Charge transfer with five strictly correlated electrons on 11 sites of a Lieb lattice

A finite lattice model has five electrons, at most two per site. The sites are A (1,0), B (1,1), C (0,2), D (1,2), E (2,2), F (3,2), G (1,3), H (0,4), J (1,4), K (2,4), L (1,5):

    A
    B
  C D E F
    G
  H J K
    L

The Coulomb pair energy 36/r is rounded to w = 36, 25, 18, 16, 13, 12, 11, 10, 9, 9, 7 at squared distances r² = 1, 2, 4, 5, 8, 9, 10, 13, 16, 17, 25. A pair on one site has w = 70. For 0 ≤ x ≤ 1 the mean occupations are ρ = A x, B 0.2, C 0.4, D 0.3, E 0.2, F x, G 0.5, H 1.1 − x, J 0.7, K 0.5, L 1.1 − x. A plan is a mixture of configurations (lists of occupied sites) with these means, and V(x) is the least mean repulsion of any plan.

The pair energies are
   A  B  C  D  E  F  G  H  J  K  L
A 70 36 16 18 16 13 12  9  9  9  7
B    70 25 36 25 16 18 11 12 11  9
C       70 36 18 12 25 18 16 13 11
D          70 36 18 36 16 18 16 12
E             70 36 25 13 16 18 11
F                70 16 10 13 16 10
G                   70 25 36 25 18
H                      70 36 18 25
J                         70 36 36
K                            70 25
L                               70

Lower bounds. For a potential u on the sites, let c be the least of repulsion minus summed u over the 2277 configurations. Averaging over a plan gives V(x) ≥ c + Σ u_i ρ_i(x), a line of slope u_A + u_F − u_H − u_L. Each u below is optimal at the stated x, and a configuration that attains c is in brackets.
1. At x = 0, u = (0, 13, 31, 36, 25, 12, 69, 102, 99, 58, 101) has c = 213 − 371 = −158 (AGHJL) and Σuρ = 386.9 − 191x, so V ≥ 228.9 − 191x.
2. At x = 1, u = (9, 22, 9, 22, 29, 15, 32, 5, 28, 17, 0) has c = 181 − 106 = 75 (ABFGJ) and Σuρ = 70 + 19x, so V ≥ 145 + 19x.
3. Lines 1 and 2 cross at x ≈ 0.40, where u = (0, 12, 23, 31, 25, 11, 51, 44, 69, 39, 37) has c = 156 − 154 = 2 (ACEJL) and Σuρ = 208.3 − 70x, so V ≥ 210.3 − 70x.
4. Lines 1 and 3 cross at x ≈ 0.15, where u = (0, 13, 31, 38, 21, 8, 65, 59, 93, 52, 53) has c = 185 − 242 = −57 (ADHJK) and Σuρ = 277.4 − 104x, so V ≥ 220.4 − 104x.
5. Lines 2 and 3 cross at x ≈ 0.73, where u = (0, 13, 23, 35, 24, 10, 51, 30, 58, 36, 25) has c = 167 − 141 = 26 (ACEJK) and Σuρ = 171.7 − 45x, so V ≥ 197.7 − 45x.
6. Lines 1 and 4 cross at x ≈ 0.10, where u = (0, 13, 31, 38, 25, 12, 69, 100, 97, 56, 99) has c = 213 − 365 = −152 (AGHJL) and Σuρ = 380.7 − 187x, so V ≥ 228.7 − 187x.
7. Lines 3 and 4 cross at x ≈ 0.30, where u = (0, 12, 30, 37, 21, 8, 64, 58, 92, 52, 53) has c = 185 − 239 = −54 (ADHJK) and Σuρ = 274.2 − 103x, so V ≥ 220.2 − 103x.
8. Lines 3 and 5 cross at x ≈ 0.50, where u = (0, 13, 23, 32, 25, 12, 50, 37, 62, 39, 31) has c = 156 − 141 = 15 (ACEJL) and Σuρ = 189.1 − 56x, so V ≥ 204.1 − 56x.
9. Lines 2 and 5 cross at x ≈ 0.82, where u = (4, 17, 4, 17, 24, 10, 27, 5, 28, 12, 0) has c = 181 − 86 = 95 (ABFGJ) and Σuρ = 59.5 + 9x, so V ≥ 154.5 + 9x.
10. Lines 3 and 8 cross at x ≈ 0.44, where u = (0, 13, 23, 32, 26, 12, 51, 43, 68, 39, 36) has c = 156 − 153 = 3 (ACEJL) and Σuρ = 206.1 − 67x, so V ≥ 209.1 − 67x.
11. Lines 5 and 8 cross at x ≈ 0.58, where u = (0, 13, 23, 34, 25, 12, 50, 35, 60, 37, 29) has c = 156 − 137 = 19 (ACEJL) and Σuρ = 182.9 − 52x, so V ≥ 201.9 − 52x.
12. Lines 8 and 10 cross at x ≈ 0.45, where u = (0, 13, 23, 32, 26, 12, 51, 38, 63, 39, 31) has c = 156 − 143 = 13 (ACEJL) and Σuρ = 191.6 − 57x, so V ≥ 204.6 − 57x.

Upper bounds. At both ends, and wherever the highest line changes, a plan attains it:
x = 0: 0.3 DHJKL + 0.2 BGHJL + 0.2 CEHJL + 0.1 CGHKL + 0.1 CGHLL + 0.1 GHHKL costs 0.3·238 + 0.2·226 + 0.2·200 + 0.1·203 + 0.1·246 + 0.1·274 = 228.9.
Lines 1 and 6, x = 0.2/4 = 0.05: 0.25 DHJKL + 0.2 CEHJL + 0.2 CGHKL + 0.15 BGHJL + 0.05 AGHJL + 0.05 BGHLL + 0.05 DHHKL + 0.05 FGHJL costs 0.25·238 + 0.2·200 + 0.2·203 + 0.15·226 + 0.05·213 + 0.05·228 + 0.05·241 + 0.05·225 = 219.35.
Lines 6 and 4, x = 8.3/83 = 0.1: 0.2 CEHJL + 0.2 CGHKL + 0.2 DHJKL + 0.1 AGHJL + 0.1 BGHJL + 0.1 BGHKL + 0.1 DFHJL costs 0.2·200 + 0.2·203 + 0.2·238 + 0.1·213 + 0.1·226 + 0.1·185 + 0.1·194 = 210.
Lines 4 and 7, x = 0.2: 0.2 BGHKL + 0.2 CEHJL + 0.1 ADHJK + 0.1 AGHJL + 0.1 CFGJL + 0.1 CGHKL + 0.1 DFHJL + 0.1 DHJKL costs 0.2·185 + 0.2·200 + 0.1·185 + 0.1·213 + 0.1·193 + 0.1·203 + 0.1·194 + 0.1·238 = 199.6.
Lines 7 and 3, x = 9.9/33 = 0.3: 0.2 ADHJK + 0.2 BGHKL + 0.2 CEHJL + 0.2 CFGJL + 0.1 AGHKL + 0.1 DFHJL costs 0.2·185 + 0.2·185 + 0.2·200 + 0.2·193 + 0.1·173 + 0.1·194 = 189.3.
Lines 3 and 10, x = 1.2/3 = 0.4: 0.2 ADHJK + 0.2 BGHKL + 0.2 CFGJL + 0.1 ACEJL + 0.1 AFGHL + 0.1 CEHJK + 0.1 DFHJL costs 0.2·185 + 0.2·185 + 0.2·193 + 0.1·156 + 0.1·145 + 0.1·202 + 0.1·194 = 182.3.
Lines 10 and 12, x = 4.5/10 = 0.45: 0.3 ADHJK + 0.2 CFGJL + 0.15 BFGHL + 0.1 AFGJL + 0.1 CEHKL + 0.05 ACEJL + 0.05 BGHKL + 0.05 CEHJK costs 0.3·185 + 0.2·193 + 0.15·158 + 0.1·170 + 0.1·170 + 0.05·156 + 0.05·185 + 0.05·202 = 178.95.
Lines 12 and 8, x = 0.5: 0.3 ADHJK + 0.2 CFGJL + 0.1 ACEJL + 0.1 AFGJL + 0.1 BFGHK + 0.1 BFGHL + 0.1 CEHKL costs 0.3·185 + 0.2·193 + 0.1·156 + 0.1·170 + 0.1·166 + 0.1·158 + 0.1·170 = 176.1.
Lines 8 and 11, x = 2.2/4 = 0.55: 0.25 ADHJK + 0.2 ACEJL + 0.2 CFGJL + 0.15 BFGHK + 0.05 AFGHK + 0.05 AFGJL + 0.05 BFGHL + 0.05 DFHKL costs 0.25·185 + 0.2·156 + 0.2·193 + 0.15·166 + 0.05·153 + 0.05·170 + 0.05·158 + 0.05·166 = 173.3.
Lines 11 and 5, x = 4.2/7 = 0.6: 0.2 ACEJL + 0.2 ADHJK + 0.2 BFGHK + 0.2 CFGJL + 0.1 ADFJL + 0.1 AFGHK costs 0.2·156 + 0.2·185 + 0.2·166 + 0.2·193 + 0.1·154 + 0.1·153 = 170.7.
Lines 5 and 9, x = 43.2/54 = 0.8: 0.3 ADFJL + 0.2 ACEJK + 0.2 ACFGJ + 0.2 BFGHK + 0.1 AFGHK costs 0.3·154 + 0.2·167 + 0.2·168 + 0.2·166 + 0.1·153 = 161.7.
Lines 9 and 2, x = 9.5/10 = 0.95: 0.3 ADFJK + 0.15 ABFGJ + 0.15 ACEFJ + 0.15 ACFGL + 0.1 AFGHK + 0.05 ACEJK + 0.05 ACFGJ + 0.05 BFGHK costs 0.3·166 + 0.15·181 + 0.15·165 + 0.15·140 + 0.1·153 + 0.05·167 + 0.05·168 + 0.05·166 = 163.05.
x = 1: 0.3 ADFJK + 0.2 ABFGJ + 0.2 ACEFJ + 0.1 ACFGK + 0.1 ACFGL + 0.1 AFGHK costs 0.3·166 + 0.2·181 + 0.2·165 + 0.1·157 + 0.1·140 + 0.1·153 = 164.
Mixing neighbouring plans attains it in between, so V is exact throughout. Its greatest sag below its end-to-end chord is 20.75, and relative to that the largest gap was 143% with 2 lines, 28% with 3 or 4, 6.1% with 5 to 8, 0.62% with 9, 0.61% with 10 and 0.22% with 11.

At a kink two potentials are optimal, so their difference stops a combination of counts n from fluctuating:
x | slope | in every optimal plan
0.05 | −191 → −187 | n(D) − n(HJKL) = −3
0.1 | −187 → −104 | 4n(ABCD) − 37n(H) − 42n(L) = −75, and also n(H) = 1
0.2 | −104 → −103 | n(AEFKL) = 2
0.3 | −103 → −70 | 17n(E) + 16n(F) + 13n(AB) + 7n(D) + 6n(C) − n(H) − 3n(L) − 10n(J) = 9, and also n(EFK) = 1
0.4 | −70 → −67 | n(BDEF) − n(HJL) = −1
0.45 | −67 → −57 | n(HJL) = 2
0.5 | −57 → −56 | n(EGHJ) = 2
0.55 | −56 → −52 | n(D) − n(HJKL) = −2
0.6 | −52 → −45 | n(DG) − n(EK) − 2n(FJ) − 4n(L) − 5n(H) = −7, and also n(HL) = 1
0.8 | −45 → 9 | 29n(AB) + 25n(EF) + 7n(D) + 6n(C) + n(GK) − 5n(J) = 56, and also n(AB) = 1
0.95 | 9 → 19 | n(HJL) = 1
For any bias b between −187 and −104, V(x) − bx is least at x = 0.1.